Bounds on ground-state correlations in the t–J model on a chain with hexagons and five sites per cell at n = 1/2

Spin-½ electrons move on an infinite one-dimensional lattice with sites A, B, C, D and E in each cell, and the operators c are projected so that no site is doubly occupied. Each cell's bonds, with the far end's cell offset in brackets, are of two types:
  α: A–B, C–D(1)
  β: B–E, C–E, D–E, A–E(1)
Coordination numbers are 2 for A, B, C and D, and 4 for E.

  H = Σ_bonds [−t T_ij + J(S_i·S_j − (1/4) n_i n_j)],

with T_ij = Σ_σ (c†_iσ c_jσ + h.c.), n_i = n_i↑ + n_i↓ and S_i the spin at i. Here t = 1 and J = 1.5. There are n = 1/2 electrons per site, or 5/2 per cell, and e is the ground-state energy per site. What can be proved about ⟨n(B0) n(E0)⟩ and ⟨n(A0)⟩ and about other local means, in any ground state averaged over the translations and point symmetries of H? Sites are named by position, so B1 is site B of cell 1.

Bounds and proved ranges are rounded outwards (lower ends down, upper ends up), and a tiny safety margin can shift even round values. Percentages and ratios come from the printed numbers.

Averaging also over spin rotations changes none of the means bounded here. The state's expectation values (moments) have the given density, and obey four more kinds of constraint. Minimizing and maximizing a mean over all symmetric moments that do so is a semidefinite program, whose dual certifies the range.

Positivity: ⟨O†O⟩ ≥ 0 for every O on one bond, and for all linear combinations of the following. Operators are taken from windows: those of radius 0 to 3, counted in bonds, around the sites A0 B0 hold 2, 4, 10 and 14 sites. The largest supplies c_i. That of radius 2 supplies S_i; n_i; c†_i c_j; c_i c_j; ñ_i c_j; S_i c_j; S_i S_j. Here a pair i, j is a bond; ñ_i = n_i − 2/3. Adjoints and all spin components are included. Positivity is also imposed for all O on the sites A0 B0 C0 E0 D1. These involve 678 moments and give e ≥ −0.9298.

Energy: a ground state lies below every trial state. Uncorrelated sites, filled at random, have energy −0.1125. A Fermi sea with one fixed spin direction on each site (a net spin of 0.25 per site) gives e ≤ −0.6903. Matrix-product states of bond dimension 16, 40 and 100 give e ≤ −0.8635, −0.8722 and −0.8741. Large domains of trial states with densities 2/5 and 3/5 give e ≤ −0.8762. So the moments' energy is held below −0.8762.

Stationarity: ⟨[H, O]⟩ = 0 for every number-conserving O. A search among O of low degree gave twelve independent equations with no new moments, raising the bound to −0.9286. An example follows. We write S_ij = ½ c†_i σ c_j + h.c. (σ being the Pauli matrices).
O = Σ_σ c†_iσ c_jσ − h.c., with i = E1, j = B1, gives after merging equivalent terms
  −2⟨n(A1)⟩ + 2⟨n(E1)⟩ + ⟨T(A1,E1)⟩ − ⟨T(B1,C1)⟩ − ⟨T(B1,D1)⟩ − ⟨T(A0,B1)⟩ + 0.375⟨n(A1) T(B1,E1)⟩ − 0.5⟨n(B1) T(A1,E1)⟩ − 1.5⟨S(A1)·S(B1,E1)⟩ + 2⟨S(B1)·S(A1,E1)⟩ − 0.375⟨n(B1) T(C1,E1)⟩ + 0.5⟨n(E1) T(B1,C1)⟩ + 1.5⟨S(B1)·S(C1,E1)⟩ − 2⟨S(E1)·S(B1,C1)⟩ − 0.375⟨n(B1) T(D1,E1)⟩ + 0.5⟨n(E1) T(B1,D1)⟩ + 1.5⟨S(B1)·S(D1,E1)⟩ − 2⟨S(E1)·S(B1,D1)⟩ − 0.375⟨n(A0) T(B1,E1)⟩ + 0.5⟨n(E1) T(A0,B1)⟩ + 1.5⟨S(A0)·S(B1,E1)⟩ − 2⟨S(E1)·S(A0,B1)⟩ = 0.
Without stationarity, the moments found at the lowest and highest ⟨n(B0) n(E0)⟩ make it −0.83 and 0.54.

Stability: the state is a ground state of H − μN for some chemical potential μ, so ⟨O†[H − μN, O]⟩ ≥ 0. This is imposed for linear combinations of one-site operators from the window of radius 2. Since μ is unknown, they have to conserve N. For Hermitian O it is the sum rule ⟨[O, [H, O]]⟩ ≥ 0:
  O = n(B0) gives ⟨T(A0,B0)⟩ + ⟨T(B0,E0)⟩ ≥ 0;
  O = Sᶻ(B0) gives 0.25⟨T(A0,B0)⟩ − ⟨S(A0)·S(B0)⟩ + 0.25⟨T(B0,E0)⟩ − ⟨S(B0)·S(E0)⟩ ≥ 0.

The table has the proved ranges as constraints are added, and then as some are weakened again.
constraints | ⟨n(B0) n(E0)⟩ | ⟨n(A0)⟩ | seconds
single bonds and energy | 0.000 to 0.501 | 0.377 to 0.594 | 0.1
positivity and energy | 0.145 to 0.365 | 0.406 to 0.528 | 4
+ stationarity | 0.177 to 0.356 | 0.427 to 0.503 | 5
+ stability | 0.177 to 0.356 | 0.427 to 0.503 | 5
all four, with the mean-field ceiling −0.6903 | 0.055 to 0.462 | 0.387 to 0.566 | 5
no energy ceiling | 0.000 to 0.501 | 0.374 to 0.626 | 3
no energy ceiling and no stability | 0.000 to 0.501 | 0.374 to 0.626 | 3
For ⟨n(B0) n(E0)⟩, stationarity narrows the range by 19%. With no ceiling it is 2.8 times as wide. For ⟨n(A0)⟩, stationarity narrows the range by 38%. With no ceiling it is 3.3 times as wide.

With all constraints, the proved ranges are these, beside uncertified values.
mean | bonds apart | proved range | best trial state | mean field
⟨n(A0)⟩ | 0 | 0.427 to 0.503 | 0.460 | 0.500
⟨n(E0)⟩ | 0 | 0.491 to 0.790 | 0.661 | 0.500
⟨T(A0,B0)⟩ | 1 | 0.194 to 0.880 | 0.617 | 0.782
⟨T(B0,E0)⟩ | 1 | 0.289 to 0.556 | 0.438 | 0.472
⟨T(B0,C0)⟩ | 2 | −0.204 to 0.701 | 0.287 | 0.000
⟨T(A0,E0)⟩ | 2 | −0.029 to 0.391 | 0.184 | 0.000
⟨T(C0,D0)⟩ | 2 | −0.423 to 0.808 | 0.234 | 0.000
⟨S(B0)·S(E0)⟩ | 1 | −0.184 to −0.045 | −0.124 | 0.049
⟨S(A0)·S(B0)⟩ | 1 | −0.217 to 0.027 | −0.046 | 0.024
⟨S(B0)·S(C0)⟩ | 2 | −0.162 to 0.060 | −0.012 | 0.063
⟨S(A0)·S(E0)⟩ | 2 | −0.161 to 0.050 | −0.036 | 0.063
⟨n(B0) n(E0)⟩ | 1 | 0.177 to 0.356 | 0.280 | 0.194
⟨n(A0) n(B0)⟩ | 1 | 0.025 to 0.337 | 0.121 | 0.097
⟨n(B0) n(C0)⟩ | 2 | 0.086 to 0.318 | 0.200 | 0.250
⟨n(C0) n(D0)⟩ | 2 | 0.031 to 0.376 | 0.210 | 0.250

The sign of the spin correlation is antiferromagnetic for ⟨S(B0)·S(E0)⟩, and left open for ⟨S(A0)·S(B0)⟩, ⟨S(B0)·S(C0)⟩ and ⟨S(A0)·S(E0)⟩. The ranges exclude the mean-field value of ⟨S(B0)·S(E0)⟩, ⟨S(B0)·S(C0)⟩ and ⟨S(A0)·S(E0)⟩. The energy itself is known to 6.9% of the 0.7637 gained over the uncorrelated sites: −0.9286 ≤ e ≤ −0.8762.